Eight quantum particles joined as a wheel with seven spokes: bounds from springs

Eight distinguishable particles of mass 1, except that number 8 has mass 4, move in the three-dimensional continuum at zero total momentum. They are bonded along 12, 13, 14, 15, 16, 17, 18, 23, 28, 34, 45, 56, 67, 78, and H = Σpᵢ²/2mᵢ + Σ_bonds v(r), with ħ = 1. Bound the ground-state energy E for v = −1/√r and v = r.

Bounds are rounded outwards (lower ones down, upper ones up), and the constants in their formulas in the safe direction. Percentages come from the printed numbers.

If the kinetic energy is at least Σap², with each p conjugate to its bond, then E is at least the sum of the lowest levels e(a) of ap² + v. The naive split divides each particle's 1/2m equally among its bonds. Any springs kr²/2 on the bonds give a split that wastes nothing: if their ground state has ⟨r²⟩ = (3/2)D on a bond, then a = kD²/2 and p = Σₗ⟨rₗ·r⟩pₗ/⟨r²⟩ (optimized Hall–Post). In the tables D, a and e are rounded down in turn, and sums count each bond of a row. For k = 1 the normal modes' z = ω² solve (z³ − 10z² + 31z − 29)(4z⁴ − 63z³ + 318z² − 595z + 319) = 0, and are 0.887, 1.75, 2.65, 3.45, 4.29, 4.80, 7.93, so Σω = ΣD ≈ 12.83.
bonds | naive a | D | a
12, 17 | 1/14 + 1/6 = 5/21 | 0.90357 | 0.40821
13, 16 | 1/14 + 1/6 = 5/21 | 0.90228 | 0.40705
14, 15 | 1/14 + 1/6 = 5/21 | 0.90079 | 0.40571
18 | 1/14 + 1/24 = 19/168 | 0.65303 | 0.21322
23, 67 | 1/6 + 1/6 = 1/3 | 1.03010 | 0.53055
28, 78 | 1/6 + 1/24 = 5/24 | 0.79821 | 0.31856
34, 56 | 1/6 + 1/6 = 1/3 | 1.03433 | 0.53491
45 | 1/6 + 1/6 = 1/3 | 1.03458 | 0.53517

For v = −1/√r, scaling gives e(a) ≥ −0.438042/a^(1/3). The best springs obey k ∝ 1/D^(5/4), solved by iteration (0.07 s) and rounded.
bond | naive e | e at k = 1 | tuned k | D | a | e
12 (×2) | −0.7068 | −0.5906 | 0.57 | 1.1761 | 0.3942 | −0.5975
13 (×2) | −0.7068 | −0.5911 | 0.52 | 1.2749 | 0.4225 | −0.5838
14 (×2) | −0.7068 | −0.5918 | 0.51 | 1.2933 | 0.4265 | −0.5820
18 | −0.9059 | −0.7333 | 1 | 0.7542 | 0.2844 | −0.6661
23 (×2) | −0.6318 | −0.5411 | 0.43 | 1.4779 | 0.4696 | −0.5636
28 (×2) | −0.7390 | −0.6414 | 0.72 | 0.9801 | 0.3458 | −0.6241
34 (×2) | −0.6318 | −0.5397 | 0.4 | 1.5627 | 0.4884 | −0.5563
45 | −0.6318 | −0.5396 | 0.4 | 1.5722 | 0.4943 | −0.5541
Summing over bonds gives E ≥ −9.7837 (naive), −8.2643 (k = 1) and −8.2348 (tuned k). Parabolas α + 0.105 kr²/2 that touch v lie above it, so envelope theory gives Σα + (3/2)Σω ≤ −11.2985 + 13.9527 × √0.105, and E ≤ −6.7773. A Gaussian with variances sD has ⟨H⟩ ≤ 3.4882/s − 11.401/s^(1/4), so E ≤ −7.9940 at s = 1.31. Write it as exp(−ρ²/4s). Any function of this hyperradius ρ sees at most −0.66442∇² − 24.036/√ρ in 21 dimensions, the operator that reproduces those terms, so E ≤ −8.0312.
Thus −8.2348 ≤ E ≤ −8.0312. Relative to the best upper bound, the three splits fall short by 22%, 2.9% and 2.5%, and the envelope misses by 16%. Tuning the springs closes 13% of the gap left at k = 1.

For v = r, scaling gives e(a) ≥ 2.3381 a^(1/3). The best springs obey k ∝ 1/√D, solved by iteration (0.07 s) and rounded.
bond | naive e | e at k = 1 | tuned k | D | a | e
12 (×2) | 1.449 | 1.73443 | 0.83 | 0.98439 | 0.40214 | 1.72579
13 (×2) | 1.449 | 1.73278 | 0.83 | 0.99868 | 0.41390 | 1.74245
14 (×2) | 1.449 | 1.73088 | 0.83 | 0.99841 | 0.41368 | 1.74214
18 | 1.130 | 1.39681 | 1 | 0.68447 | 0.23424 | 1.44128
23 (×2) | 1.621 | 1.89280 | 0.77 | 1.15166 | 0.51063 | 1.86881
28 (×2) | 1.386 | 1.59683 | 0.9 | 0.85259 | 0.32710 | 1.61097
34 (×2) | 1.621 | 1.89797 | 0.77 | 1.16480 | 0.52235 | 1.88299
45 | 1.621 | 1.89828 | 0.77 | 1.16557 | 0.52304 | 1.88382
Summing over bonds gives E ≥ 20.701 (naive), 24.46647 (k = 1) and 24.47140 (tuned k). Parabolas α + 0.981 kr²/2 that touch v lie above it, so envelope theory gives Σα + (3/2)Σω ≤ 8.637 + 17.450 × √0.981, and E ≤ 25.921. A Gaussian with variances sD has ⟨H⟩ ≤ 4.3625/s + 22.405 √s, so E ≤ 24.542 at s = 0.533. Functions of its hyperradius see at most −0.83096∇² + 4.9478 ρ in 21 dimensions, so E ≤ 24.530.
Thus 24.47140 ≤ E ≤ 24.530. Relative to the best upper bound, the three splits fall short by 16%, 0.26% and 0.24%, and the envelope misses by 5.7%. Tuning the springs closes 8% of the gap left at k = 1.